Josephson-coupled rotors on a square

Each site has an angle θᵢ of period 2π, with Lᵢ = −i∂/∂θᵢ and θᵢⱼ = θᵢ − θⱼ. Enclose the lowest eigenvalue E₀ of
  (a) H = 2L₁² + 2L₂² + 2L₃² + 2L₄² − 20 cos θ₁₂ − 20 cos θ₁₄ − 20 cos θ₂₃ − 20 cos θ₃₄
  (b) H = 3L₁² + 3L₂² + 3L₃² + 3L₄² − 30 cos θ₁₂ − 30 cos θ₁₄ − 30 cos θ₂₃ − 30 cos θ₃₄
  (c) H = 3L₁² + 3L₂² + 3L₃² + 3L₄² − 60 cos θ₁₂ − 60 cos θ₁₄ − 60 cos θ₂₃ − 60 cos θ₃₄
  (d) H = L₁² + L₂² + L₃² + L₄² − 12 cos θ₁₂ − 40 cos θ₁₄ − 12 cos θ₂₃ − 12 cos θ₃₄

Bounds are rounded outwards (lower ones down, upper ones up). Percentages come from the rounded numbers as printed.

(a) For positive ψ, the least value of Hψ/ψ is a lower bound (Barta). Take ln ψ = cos θ₁₂ + cos θ₁₄ + cos θ₂₃ + cos θ₃₄. With aᵢⱼ for its coefficients and sᵢ = Σⱼ aᵢⱼ, Lᵢ²ψ/ψ = Σⱼ aᵢⱼ cos θᵢⱼ − (Σⱼ aᵢⱼ sin θᵢⱼ)², and by Cauchy–Schwarz the square is at most sᵢΣⱼ aᵢⱼ sin²θᵢⱼ. The sites have s = 2, 2, 2, 2. For H = Σ CᵢLᵢ² − Σ Jᵢⱼ cos θᵢⱼ, a bond with cosine c then contributes at least −aᵢⱼ(Cᵢsᵢ + Cⱼsⱼ)(1 − c²) − [Jᵢⱼ − aᵢⱼ(Cᵢ + Cⱼ)]c:
  1–2, 1–4, 2–3, 3–4: −8(1 − c²) − 16c ≥ −16, at c = 1
Adding the minima, E₀ ≥ −64.

For an upper bound, take cos⁸(θ₁₂/2) cos⁸(θ₁₄/2) cos⁸(θ₂₃/2). These bonds form a tree, so their angles are independent. A power n has ⟨cos θ⟩ = n/(n + 1), and adds n²/(8n − 4) to ⟨L²⟩ at each end. A bond outside the tree has the product of these means along its path, as the sines average to 0. So ⟨H⟩ = 4·(16/15) + 4·(16/15) + 4·(16/15) − 20·(8/9) − 20·(8/9) − 20·(8/9) − 20·(8/9)·(8/9)·(8/9) ≤ −54.5799.

Hence −64 ≤ E₀ ≤ −54.5799, a gap of 37% of the trial energy's height above the classical minimum (80 − 54.5799 = 25.4201). Numerically (uncertified) E₀ ≈ −59.1602, so the lower bound has 51% of the slack.

(b) Take ln ψ = cos θ₁₂ + cos θ₁₄ + cos θ₂₃ + cos θ₃₄. The sites have s = 2, 2, 2, 2. The bonds give
  1–2, 1–4, 2–3, 3–4: −12(1 − c²) − 24c ≥ −24, at c = 1
Adding the minima, E₀ ≥ −96.

For an upper bound, take cos⁸(θ₁₂/2) cos⁸(θ₁₄/2) cos⁸(θ₂₃/2). So ⟨H⟩ = 6·(16/15) + 6·(16/15) + 6·(16/15) − 30·(8/9) − 30·(8/9) − 30·(8/9) − 30·(8/9)·(8/9)·(8/9) ≤ −81.8699.

Hence −96 ≤ E₀ ≤ −81.8699, a gap of 37% of the trial energy's height above the classical minimum (120 − 81.8699 = 38.1301). Numerically E₀ ≈ −88.7404, so the lower bound has 51% of the slack.

(c) Take ln ψ = (3/2) cos θ₁₂ + (3/2) cos θ₁₄ + (3/2) cos θ₂₃ + (3/2) cos θ₃₄. The sites have s = 3, 3, 3, 3. The bonds give
  1–2, 1–4, 2–3, 3–4: −27(1 − c²) − 51c ≥ −613/12, at c = 17/18
Adding the minima, E₀ ≥ −613/3 ≥ −204.3334.

For an upper bound, take cos¹²(θ₁₂/2) cos¹²(θ₁₄/2) cos¹²(θ₂₃/2). So ⟨H⟩ = 6·(36/23) + 6·(36/23) + 6·(36/23) − 60·(12/13) − 60·(12/13) − 60·(12/13) − 60·(12/13)·(12/13)·(12/13) ≤ −185.1715.

Hence −204.3334 ≤ E₀ ≤ −185.1715, a gap of 35% of the trial energy's height above the classical minimum (240 − 185.1715 = 54.8285). Numerically E₀ ≈ −195.3121, so the upper bound has 53% of the slack.

(d) Take ln ψ = cos θ₁₂ + (5/2) cos θ₁₄ + cos θ₂₃ + cos θ₃₄. The sites have s = 7/2, 2, 2, 7/2. The bonds give
  1–2, 3–4: −(11/2)(1 − c²) − 10c ≥ −221/22, at c = 10/11
  1–4: −(35/2)(1 − c²) − 35c ≥ −35, at c = 1
  2–3: −4(1 − c²) − 10c ≥ −10, at c = 1
Adding the minima, E₀ ≥ −716/11 ≥ −65.0910.

For an upper bound, take cos⁸(θ₁₂/2) cos¹⁴(θ₁₄/2) cos⁸(θ₂₃/2). So ⟨H⟩ = 2·(16/15) + 2·(49/27) + 2·(16/15) − 12·(8/9) − 40·(14/15) − 12·(8/9) − 12·(8/9)·(8/9)·(14/15) ≤ −59.6197.

Hence −65.0910 ≤ E₀ ≤ −59.6197, a gap of 33% of the trial energy's height above the classical minimum (76 − 59.6197 = 16.3803). Numerically E₀ ≈ −61.9375, so the lower bound has 58% of the slack.